Ground-state positivity for the transverse-field Ising model on a graph of six sites and six bonds

Each site has a spin ½ with Pauli matrices X, Y, Z, and a string is a product of these. Without a trial state, bound ⟨O⟩ from below in every ground state, for
  (a) H = 2Z₁Z₂ + Z₂Z₃ + Z₂Z₄ + Z₃Z₅ + Z₄Z₅ + 2Z₅Z₆ − 5X₁ − 2X₂ − 5X₃ − 2X₄ − 2X₅ − 5X₆
    O = X₃
  (b) H = −4Z₁Z₂ − 2Z₂Z₃ − 2Z₂Z₄ − 2Z₃Z₅ − 2Z₄Z₅ − 4Z₅Z₆ − 3X₁ − X₂ − 3X₃ − 3X₄ − X₅ − 3X₆
    O = Z₁Z₂
  (c) H = −Z₁Z₂ − 3Z₂Z₃ + Z₂Z₄ − 3Z₃Z₅ + Z₄Z₅ − Z₅Z₆ − X₁ − X₂ − X₃ − X₄ − X₅ − X₆
    O = X₂
  (d) H = −2Z₁Z₂ − 2Z₂Z₃ − 2Z₂Z₄ − 2Z₃Z₅ − 2Z₄Z₅ − 2Z₅Z₆ − 3X₁ − 2X₂ − X₃ − X₄ − 2X₅ − 3X₆
    O = X₅

Lower bounds are rounded down. Percentages come from the rounded numbers as printed.

(a) No operator A can lower a ground state's energy E₀, so ⟨A†[H, A]⟩ = ⟨A†(H − E₀)A⟩ ≥ 0. Write Re for the Hermitian part. Squares have nonnegative means in any state. Take
  A₁ = Z₃ − iY₃
    [H, A₁] = −2Z₂X₃ − 2X₃Z₅ + 10iY₃ − 10Z₃
    Re(A₁†[H, A₁]) = −20 + 20X₃ − 2Z₂Z₃ − 2Z₃Z₅
  A₂ = 4 − 4X₃ + Z₂Z₃ + Z₃Z₅
    A₂² = 34 − 32X₃ + 8Z₂Z₃ + 8Z₃Z₅ + 2Z₂Z₅
Let W = 4Re(A₁†[H, A₁]) + A₂², and compare it with O term by term:
operator | coefficient in W | in 48·O
X₃ | 4·20 − 32 = 48 | 48
Z₂Z₃ | 4·(−2) + 8 = 0 | 0
Z₃Z₅ | 4·(−2) + 8 = 0 | 0
Z₂Z₅ | 2 | 0
1 | 4·(−20) + 34 = −46 | 0
So 48·O = W + 46 − 2Z₂Z₅. As ⟨W⟩ ≥ 0 and no string's mean exceeds 1 in size, ⟨O⟩ ≥ (46 − 2)/48 = 11/12 ≥ 0.9166.

Numerically (uncertified) the mean is 0.975, of which the bound proves 94%.

(b) A commutator with H has mean 0 in any eigenstate. Take
  A₁ = 6X₁ + 4iY₁Z₂ − X₁X₂
    [H, A₁] = −48iY₁Z₂ − 32X₁ − 8Y₁Y₂ + 4iX₁Y₂Z₃ + 4iX₁Y₂Z₄ + 24Z₁Z₂
    Re(A₁†[H, A₁]) = −384 + 408Z₁Z₂ + 4Z₂Z₃ + 4Z₂Z₄ + 96X₁ + 64X₂ − 16Z₁X₂Z₃ − 16Z₁X₂Z₄ + 24Y₁Y₂
  A₂ = 4Y₁ − 3iX₁Z₂ + 4iZ₁ + Y₁X₂
    [H, A₂] = 32iX₁Z₂ − 48Y₁ + 6X₁Y₂ − 4iY₁Y₂Z₃ − 4iY₁Y₂Z₄ − 24iZ₁ − 6iZ₁X₂
    Re(A₂†[H, A₂]) = −384 + 278Z₁Z₂ + 4Z₂Z₃ + 4Z₂Z₄ + 294X₁ + 48X₁X₂ − 54X₂ + 12Z₁X₂Z₃ + 12Z₁X₂Z₄ + 42Y₁Y₂
  i[H, Y₁Z₂]/2 = −4X₁ + 3Z₁Z₂ − Y₁Y₂, whose mean is 0
  i[H, Z₁Y₂]/2 = −4X₂ − 2Z₁X₂Z₃ − 2Z₁X₂Z₄ − 3Y₁Y₂ + Z₁Z₂, whose mean is 0
Let W = Re(A₁†[H, A₁]) + Re(A₂†[H, A₂]) + 92(i[H, Y₁Z₂]/2) − 2(i[H, Z₁Y₂]/2):
operator | in W | in 960·O
Z₁Z₂ | 408 + 278 + 92·3 − 2 = 960 | 960
Z₂Z₃ | 4 + 4 = 8 | 0
Z₂Z₄ | 4 + 4 = 8 | 0
X₁ | 96 + 294 + 92·(−4) = 22 | 0
X₂ | 64 − 54 − 2·(−4) = 18 | 0
Z₁X₂Z₃ | −16 + 12 − 2·(−2) = 0 | 0
Z₁X₂Z₄ | −16 + 12 − 2·(−2) = 0 | 0
Y₁Y₂ | 24 + 42 + 92·(−1) − 2·(−3) = −20 | 0
X₁X₂ | 48 | 0
1 | −384 − 384 = −768 | 0
So 960·O = W + 768 − 8Z₂Z₃ − 8Z₂Z₄ − 22X₁ − 18X₂ + 20Y₁Y₂ − 48X₁X₂. Thus ⟨O⟩ ≥ (768 − 8 − 8 − 22 − 18 − 20 − 48)/960 = 161/240 ≥ 0.6708.

Numerically the mean is 0.769, of which the bound proves 87%.

(c) Take
  A₁ = 6Z₂ − iY₂
    [H, A₁] = 2Z₁X₂ + 6X₂Z₃ − 2X₂Z₄ + 12iY₂ − 2Z₂
    Re(A₁†[H, A₁]) = −24 + 2Z₁Z₂ + 6Z₂Z₃ − 2Z₂Z₄ + 74X₂
Let W = 13Re(A₁†[H, A₁]):
operator | in W | in 962·O
X₂ | 13·74 = 962 | 962
Z₁Z₂ | 13·2 = 26 | 0
Z₂Z₃ | 13·6 = 78 | 0
Z₂Z₄ | 13·(−2) = −26 | 0
1 | 13·(−24) = −312 | 0
So 962·O = W + 312 − 26Z₁Z₂ − 78Z₂Z₃ + 26Z₂Z₄. Thus ⟨O⟩ ≥ (312 − 26 − 78 − 26)/962 = 7/37 ≥ 0.1891.

Numerically the mean is 0.246, of which the bound proves 77%.

(d) Take
  A₁ = Y₅ + 3iZ₅
    [H, A₁] = 4iZ₃X₅ + 4iZ₄X₅ + 4iX₅Z₆ − 4iZ₅ − 12Y₅
    Re(A₁†[H, A₁]) = −24 + 4Z₃Z₅ + 4Z₄Z₅ + 4Z₅Z₆ + 40X₅
Let W = Re(A₁†[H, A₁]):
operator | in W | in 40·O
X₅ | 40 | 40
Z₃Z₅ | 4 | 0
Z₄Z₅ | 4 | 0
Z₅Z₆ | 4 | 0
1 | −24 | 0
So 40·O = W + 24 − 4Z₃Z₅ − 4Z₄Z₅ − 4Z₅Z₆. Thus ⟨O⟩ ≥ (24 − 4 − 4 − 4)/40 = 3/10 = 0.3.

Numerically the mean is 0.453, of which the bound proves 66%.